Sums of squares for the gap of a qutrit chain with a matrix-product ground state

On an infinite chain with the states |0⟩, |1⟩, |2⟩, Ω has amplitudes ⋯A(s₁)A(s₂)⋯, where
A(0) = [[1,2], [−1,−1]]
A(1) = [[1,0], [−1,−1]]
A(2) = [[0,2], [0,−1]]
In H = Σhᵢ, each h projects 2 adjacent sites on the kernel of their density matrix in Ω. Bound the bulk gap Δ.

All bounds are rounded outwards (lower ones down, upper ones up). The percentage width comes from the printed bounds, as does the factor after “at least”, which is rounded down.

The entries of A(s₁)A(s₂) give the 2-site states that occur in Ω:
(1,1): −|00⟩ − |01⟩ + |10⟩ + |11⟩ − 2|20⟩ − 2|21⟩
(1,2): −2|01⟩ + 2|10⟩ + 2|12⟩ − 2|20⟩ − 2|21⟩ − 2|22⟩
(2,1): |20⟩ + |21⟩
(2,2): −|00⟩ + |01⟩ − |02⟩ − |10⟩ + |11⟩ − |12⟩ + |20⟩ + |21⟩ + |22⟩
They span 4 of 9 dimensions. Products of length 2 span all 2×2 matrices and 3 sites have exactly 4 zero-energy states. So on any longer stretch those differ only by their end indices, and Ω is the infinite chain's only one. The range of h, split into the parts P that it does not mix, is the orthogonal complement, spanned by these orthogonal vectors (squared norms in brackets):
P₁: φ₁ = |00⟩ + |11⟩ (2); φ₂ = |01⟩ + |10⟩ (2); φ₃ = |12⟩ + |22⟩ (2); φ₄ = |00⟩ − |01⟩ − 2|02⟩ + |10⟩ − |11⟩ − |12⟩ + |22⟩ (10)
P₂: φ₅ = |20⟩ − |21⟩ (2)

The transfer map E(X) = ΣA(s)XA(s)ᵀ is [[2,2,2,8], [−2,−2,−2,−4], [−2,−2,−2,−4], [2,2,2,3]] on X₁₁,X₁₂,X₂₁,X₂₂. From (x + 2)x²(x − 3) = 0 its top eigenvalue is λ = 3, with left eigenvector L = [[2,2], [2,5]] and right R = [[8,−4], [−4,3]]. The next in modulus is −2, so the correlation length is 2.47.

Upper bound. Superpose, with phases zˣ = e^(ikx), the states in which site x has B in place of A, where B(0) = 4e₁₂, B(1) = −4e₁₂, B(2) = e₁₁ + 4e₁₂ − e₂₁ in matrix units eᵢⱼ. A term of H feels only the copies with B under it, and each φ with N ≠ 0 contributes:
φ | N = ⟨φ|BA + zAB⟩ | tr(N†LNR)/‖φ‖²
φ₃ | −ze₁₁ + (2+4z)e₁₂ + ze₂₁ + (−2−4z)e₂₂ | 150 + 96 cos k
φ₄ | −ze₁₁ + (2+4z)e₁₂ + ze₂₁ + (−2−4z)e₂₂ | 30 + (96/5) cos k
φ₅ | 2e₁₂ − 2e₂₂ | 18
The sum 198 + (576/5) cos k, over λ²tr(LR) = 135, is the energy per site: 46/75 at k = π. Less their component 4/3 along Ω, copies 0,1,2,3 sites apart overlap by 232/45, −104/45, 16/9, −32/27, and the Fourier sum of all overlaps is the squared norm per site, 184/9. So Δ ≤ 3/100. The single mode Σₓe^(ikx)(Oₓ − ⟨O⟩)Ω with O = |0⟩⟨1| and k = π gives 29/92. Optimizing B on 1, 2, 3, 4, 5 sites (8, 24, 72, 216, 648 parameters, 3 s) gives Δ ≤ 0.0279, 0.0191, 0.01864, 0.01860, 0.01860 at k = π.

Lower bounds. Let εₘ be the least nonzero level of m consecutive terms with open ends. Terms more than 1 apart commute, so their products are ≥ 0, and ‖h‖ ≤ 1. Squaring the block and adding its translates, as Knabe did, then gives Δ ≥ (mεₘ − 1)/(m − 1), which no length below makes positive. More flexibly, a semidefinite program makes Σᵢⱼhᵢhⱼ/(m − |i − j|) − γΣhᵢ/m + Y⊗1 − 1⊗Y ≥ 0 on the block, where Y acts on the excited states of m − 1 terms, within each class of strings that they connect. Over all translates Y cancels and only distant products are missing, so H² ≥ γH and Δ ≥ γ.
m | largest matrix | εₘ ≥ | unknowns in Y | γ | seconds
2 | 27 | 0.0834 | 11 | fails (≈ −0.62) | 0.02
3 | 81 | 0.0636 | 276 | fails (≈ −0.037) | 0.1
4 | 243 | 0.0505 | 3003 | 0.01790 | 9

What mattered at m = 4. Each version of that inequality is limited by a worst block state (uncertified), whose products at distance 0, 1, … add up to about the best γ, in units of its energy. With Y = 0 it has 24, 34, 26, 16% of its energy on successive terms, whereas Y forces equal shares.
version | % of its energy in the leading parts of h | products by distance | γ
Y = 0 | P₁: 88, P₂: 12 | 1.000, −1.325, 0.097, 0.002 | none
no products beyond distance 1 | P₁: 89, P₂: 11 | 1.000, −1.231 | none
full | P₁: 88, P₂: 12 | 1.0000, −1.1070, 0.1221, 0.0028 | 0.01790
The best trial state puts 88, 12% of its energy in P₁, P₂.

So 0.01790 ≤ Δ ≤ 0.01860, a width of 3.8% of the upper bound. The level ε₄ exceeds Δ by a factor of at least 2.7. A ring of 9 sites has gap 0.0314 (uncertified), but these bounds are for the infinite chain.